Classical spins with Kitaev terms on the sodalite net, with J₁ and K₁

The infinite sodalite net has sites (2,1,0), (1,2,0), (2,0,1), (0,2,1), (1,0,2), (0,1,2), repeated with periods (2,2,2), (2,−2,2) and (−2,2,2), with metric R² = x² + y² + z². Each site has a classical unit vector S in three dimensions, and each pair of class 1 has the energy J₁ S·S′ + K₁ S_γS′_γ. For the separation (x, y, z) from S to S′, n is the shortest integer vector along it, and γ is the axis on which n vanishes.

class | R² | example | pairs per site
1 | 2 | (2,1,0) to (1,2,0) | 2

Bound the ground-state energy per site, E₀, for (J₁, K₁) = (−1, 1), (1, 3), (1, −5) and (1, −1).

Decimal bounds are rounded outwards (lower ones down, upper ones up). Gaps come from the printed bounds.

The Luttinger–Tisza method relaxes |S| = 1 on every site to ⟨|S|²⟩ = 1 on average. The energy is then a quadratic form in Fourier modes, so E₀ ≥ min λ(k), where λ is the lowest eigenvalue of Λ = ½ Σ M e^(ik·r), summed over the separations r from one sublattice to another, with M the matrix of a bond S·MS′. Here k·r = ux + vy + wz, and the sublattices are those of (0,1,2), (0,2,1), (1,0,2), (1,2,0), (2,0,1) and (2,1,0). The nonzero upper entries are
Λ(1x,2x) = Λ(5x,6x) = (1/2)J₁ e^(i(v−w)) + (1/2)K₁ e^(i(v−w))
Λ(1x,3x) = Λ(1y,3y) = Λ(4x,6x) = Λ(4y,6y) = (1/2)J₁ e^(i(u−v))
Λ(1x,4x) = Λ(1y,4y) = Λ(3x,6x) = Λ(3y,6y) = (1/2)J₁ e^(i(−u−v))
Λ(1x,5x) = Λ(2x,6x) = (1/2)J₁ e^(i(v+w)) + (1/2)K₁ e^(i(v+w))
Λ(1y,2y) = Λ(1z,2z) = Λ(5y,6y) = Λ(5z,6z) = (1/2)J₁ e^(i(v−w))
Λ(1y,5y) = Λ(1z,5z) = Λ(2y,6y) = Λ(2z,6z) = (1/2)J₁ e^(i(v+w))
Λ(1z,3z) = Λ(4z,6z) = (1/2)J₁ e^(i(u−v)) + (1/2)K₁ e^(i(u−v))
Λ(1z,4z) = Λ(3z,6z) = (1/2)J₁ e^(i(−u−v)) + (1/2)K₁ e^(i(−u−v))
Λ(2x,3x) = Λ(2z,3z) = Λ(4x,5x) = Λ(4z,5z) = (1/2)J₁ e^(i(−u−w))
Λ(2x,4x) = Λ(2z,4z) = Λ(3x,5x) = Λ(3z,5z) = (1/2)J₁ e^(i(u−w))
Λ(2y,3y) = Λ(4y,5y) = (1/2)J₁ e^(i(−u−w)) + (1/2)K₁ e^(i(−u−w))
Λ(2y,4y) = Λ(3y,5y) = (1/2)J₁ e^(i(u−w)) + (1/2)K₁ e^(i(u−w))

Symmetric points of the zone, with some exact eigenvalues, are:
k₁ = (0°, 0°, 0°): −J₁ − K₁ (×3), 0 (×9), and six more
k₂ = (90°, 0°, 0°): 0 (×9), J₁ + K₁ (×3), and six more
k₃ = (45°, 45°, 0°): −J₁ − K₁, −J₁ (×2), J₁ (×2), J₁ + K₁, and 12 more
k₄ = (45°, 45°, 45°): −J₁ − K₁ (×3), −J₁ (×6), J₁ (×6), J₁ + K₁ (×3)

For (−1, 1), the largest singular value of M is 1 in class 1, so term by term E₀ ≥ −2·1 = −2.
In floating point, λ = −1.4142, −1.4142, −1.4142, −1 at the symmetric points. The least found is −1.4142, at k₁, k₂ and k₃. A grid of N steps along each reciprocal period misses at most B(2π/N)²/8, where B sums bounds on Λ's second derivatives in those phases. With B = 9/16, the grids N = 8, 32 (refined only where needed, in interval arithmetic) each have the least λ = −1.4142, and so prove E₀ ≥ −1.458, −1.4170, in 10 s.
Noncoplanar spins, optimized in the 6-site cell with periods (2,2,2), (2,−2,2), (−2,2,2) (directions not listed), have energies per site, coupling by coupling, of (−1.9143, 0.5001) and E ≤ −1.4142. So −1.4170 ≤ E₀ ≤ −1.4142. Relative to the size of the upper bound, the gaps were 41% (terms) and 0.20% (Luttinger–Tisza, all from the grid and rounding).

For (1, 3), the largest singular value of M is 4 in class 1, so term by term E₀ ≥ −2·4 = −8.
Here λ = −4, −4.4495, −4.1231, −4 at the symmetric points. The least found is −4.4495, at k₂. With B = 27/16, the grids N = 8, 64, 8192 each have the least λ = −4.44949, and so prove E₀ ≥ −4.58, −4.4516, −4.4495, in 5 s.
Noncoplanar spins, optimized in the 12-site cell with periods (4,0,0), (0,4,0), (0,0,4) (directions not listed), have energies (−1.72482, −2.72467) and E ≤ −4.4494. So −4.4495 ≤ E₀ ≤ −4.4494. The gaps were 80% (terms) and 0.0022% (Luttinger–Tisza, all from the grid and rounding).

For (1, −5), the largest singular value of M is 4 in class 1, so term by term E₀ ≥ −2·4 = −8.
Here λ = −4.4495, −4, −4.1231, −4 at the symmetric points. The least found is −4.4495, at k₁. With B = 27/16, the grids N = 8, 64, 8192 each have the least λ = −4.44949, and so prove E₀ ≥ −4.58, −4.4516, −4.4495, in 6 s.
Noncoplanar spins, optimized in the 6-site cell with periods (2,2,2), (2,−2,2), (−2,2,2) (directions not listed), have energies (0.09163, −4.54112) and E ≤ −4.4494. So −4.4495 ≤ E₀ ≤ −4.4494. The gaps were 80% (terms) and 0.0022% (Luttinger–Tisza, all from the grid and rounding).

For (1, −1), the largest singular value of M is 1 in class 1, so term by term E₀ ≥ −2·1 = −2.
Here λ = −1.4142, −1.4142, −1.4142, −1 at the symmetric points. The least found is −1.4142, at k₁, k₂ and k₃. With B = 9/16, the grids N = 8, 32 each have the least λ = −1.4142, and so prove E₀ ≥ −1.458, −1.4170, in 10 s.
Noncoplanar spins, optimized in the 6-site cell with periods (2,2,2), (2,−2,2), (−2,2,2) (directions not listed), have energies (−0.9141, −0.5001) and E ≤ −1.4142. So −1.4170 ≤ E₀ ≤ −1.4142. The gaps were 41% (terms) and 0.20% (Luttinger–Tisza, all from the grid and rounding).